Temple and Schur bounds for Fe₄ as a sulfide-bridged chain

Sites 1, 4 are Fe³⁺ (s = 5/2); sites 2, 3 are Fe²⁺ (s = 2). H = Σ J Sᵢ·Sⱼ over 3 bonds (model values, cm⁻¹):
J = 300 on 1–2
J = 220 on 3–4
J = 100 on 2–3
Bound E(S), the lowest energy of total spin S, and find the ground state's spin.

Bounds are rounded outwards (lower ones down, upper ones up), and the squared elements w and the terms of Schur's sum are rounded up. Errors and differences come from the printed numbers.

With S(…) summing spins, H is H₀ = 300 S₁·S₂ + 220 S₃·S₄ plus V = 100 S₂·S₃. If S(1,2) and S(3,4) have spins a and b, H₀ has Kambe's levels ε = 150 a(a+1) + 110 b(b+1) − 3835. Also 100 S₂·S₃ ≥ −100×2×(2 + 1) = −600.

By Weyl, a sector's nth level is at least its nth ε − 600; ρ is this bound for n = 2. Its first Kambe state has ⟨H⟩ = η ≥ E, where each bond of V adds J × projection factors × the dot product of the groups it joins. V's squared elements w to other states follow from 6j symbols, and only nonzero ones are listed. Temple gives E ≥ η − Σw/(ρ − η) if η < ρ. The Schur complement gives E ≥ L if L < ρ and Σ w/(ε − 600 − L) ≤ η − L.

S = 0, 5 multiplets: (a, b) = (1/2, 1/2) at ε = −3640, (3/2, 3/2) at −2860, (5/2, 5/2) at −1560, (7/2, 7/2) at 260, …
  η = −3640 + 100×(−4/3)×(−4/3)×(−3/4) = −11320/3, between −3773.4 and −3773.3, and ρ = −3460.
  To (3/2, 3/2) at −2860: w = 100²×98/9 < 108889
  Temple: E ≥ −3773.4 − 108889/313.3 ≥ −4121.
  Schur: L = −3982 works, as 108889/522 ≤ 208.6 ≤ 208.6.

S = 1, 13 multiplets: (a, b) = (1/2, 1/2) at ε = −3640, (1/2, 3/2) at −3310, (3/2, 1/2) at −3190, (3/2, 3/2) at −2860, …
  η = −3640 + 100×(−4/3)×(−4/3)×(1/4) = −32360/9, between −3595.56 and −3595.55, and ρ = −3910.
  To (1/2, 3/2) at −3310: w = 100²×224/81 < 27655
  To (3/2, 1/2) at −3190: w = 100²×224/81 < 27655
  To (3/2, 3/2) at −2860: w = 100²×490/81 < 60494
  Temple fails, as η ≥ ρ.
  Schur: L = −4035 works, as 27655/125 + 27655/245 + 60494/575 ≤ 221.24 + 112.88 + 105.21 = 439.33 ≤ 439.44.

S = 2, 18 multiplets: (a, b) = (1/2, 3/2) at ε = −3310, (3/2, 1/2) at −3190, (3/2, 3/2) at −2860, (1/2, 5/2) at −2760, …
  η = −3310 + 100×(−4/3)×(2/15)×(3/4) = −9970/3, between −3323.4 and −3323.3, and ρ = −3790.
  To (3/2, 1/2) at −3190: w = 100²×49/9 < 54445
  To (3/2, 3/2) at −2860: w = 100²×28/225 < 1245
  To (1/2, 5/2) at −2760: w = 100²×64/25 = 25600
  To (3/2, 5/2) at −2310: w = 100²×98/25 = 39200
  Temple fails, as η ≥ ρ.
  Schur: L = −3902 works, as 54445/112 + 1245/442 + 25600/542 + 39200/992 ≤ 486.2 + 2.9 + 47.3 + 39.6 = 576 ≤ 578.6.

Diagonalization certifies −3884.581 ≤ E(0) ≤ −3884.580. Errors from that upper end, relative to η − E ≈ −3773.3 + 3884.58 = 111.28, with Schur and Ritz keeping the lowest Kambe states exactly:
  Weyl: ≥ −4240 (319%)
  Temple: ≥ −4121 (212%)
  1 state: ≥ −3982 (88%), ≤ −3773.3 (100%)
  2 states: ≥ −3885.8 (1.1%), ≤ −3880.7 (3.5%)
  3 states: ≥ −3884.583 (<0.01%), ≤ −3884.557 (0.021%)
Second-order perturbation theory, −3773.3 − 108889/780 ≈ −3913, is too low by 26% of η − E.

For other spins Weyl gives E(3) ≥ −3460 from (3/2, 3/2), E(4) ≥ −2910 from (3/2, 5/2), E(5) ≥ −2160 from (5/2, 5/2), and no less for the rest. That leaves S = 0, 1 and 2 open. With every sector diagonalized, E(0) ≤ −3884.58 and any other spin has E ≥ −3801, so 0 is lowest, by at least 83.58 cm⁻¹.